Glauber dynamics of the hard-core gas on the body-centred cubic lattice

Every site of the body-centred cubic lattice (each site has 8 neighbours) has a particle (●) or none (○). A configuration's weight has a factor 0 per bond with both ends occupied and 1/8 per particle. At rate 1 each site is redrawn given the rest. Bound the generator's least nonzero decay rate Δ, for all large periodic systems whose sides are multiples of 6 cells.

All bounds and ranges are rounded outwards (lower limits down, upper ones up). The percentage width comes from the printed bounds.

Dobrushin's bound. A one-site difference between two coupled copies heals at rate 1. It spreads to a neighbour no faster than its influence, the total variation by which it changes that neighbour's law. So Δ ≥ 1 − Σ influence. Throughout, outside neighbours are treated as independent, even if shared or adjacent, which only adds cases. A site's law, as one neighbour (the partner) changes, with one row for each value of its odds:
other neighbours | odds ●:○ without the partner | P(●) if the partner is ●, ○ | influence
●●●●●●● | 0:1 | 0, 0 | 0
○○○○○○○ | 1:8 | 0, 1/9 | 1/9
Here 1 − (8·1/9) gives Δ ≥ 1/9.

Pairs. Minus the generator is a sum H of projectors hₓ = 1 − (conditional average over site x), which commute unless adjacent, so H² ≥ H + Σ{h,h′} over bonds. Also {h,h′} ≥ −c(h + h′), with c the two sites' maximal correlation given the rest. The largest distinct values:
their odds without each other | joint weights | c²
1:8, 1:8 | [[0,1], [1,8]] | 1²/(1·9·1·9) = 1/81
So the largest c equals the largest influence, and this gains nothing on Dobrushin.

Clusters. A semidefinite program shares the products in H² among the bonds and the connected sets of k sites, so that each set's Σb{h,h′} + Σah is ≥ 0 for every boundary. Then Δ ≥ 1 − Σa, summed over the sets that contain a site.
k | shapes | boundary cases | Δ ≥ (each a constant) | Δ ≥ (each a depends on the neighbours) | unknowns in the latter | seconds
2 | 1 | 2 | 0.111 | 0.111 | 1 | 0.02
3 | 1 | 7 | 0.160 | 0.160 | 5 | 0.1
4 | 3 | 23 | 0.203 | 0.203 | 14 | 0.2
Without the positive products of non-neighbours, k = 4 gives 0.133.

Upper bound. Δ ≤ ⟨H²⟩/⟨H⟩ for any test function. Take Σεₓuₓ, with u = 1, 0 on ●, ○ and ε alternating in sign. With dₓ = hₓuₓ, the ratio is 1 + 2Σ_bonds Re(ε*ε′)⟨dd′⟩/Σ_sites |ε|²⟨d²⟩. Each average lies between its extremes over all boundary conditions of a surrounding patch:
patch | ⟨d²⟩ | ⟨dd′⟩ | Δ ≤
16 sites (0.2 s) | 0.0412 to 0.0988 | 0.0024 to 0.00988 | 0.806
20 sites (3 s) | 0.0412 to 0.0988 | 0.0024 to 0.00988 | 0.806
Per cell, the last is 1 + (−8·0.0024)/(0.0988). So 0.203 ≤ Δ ≤ 0.806, a width of 75% of the upper bound.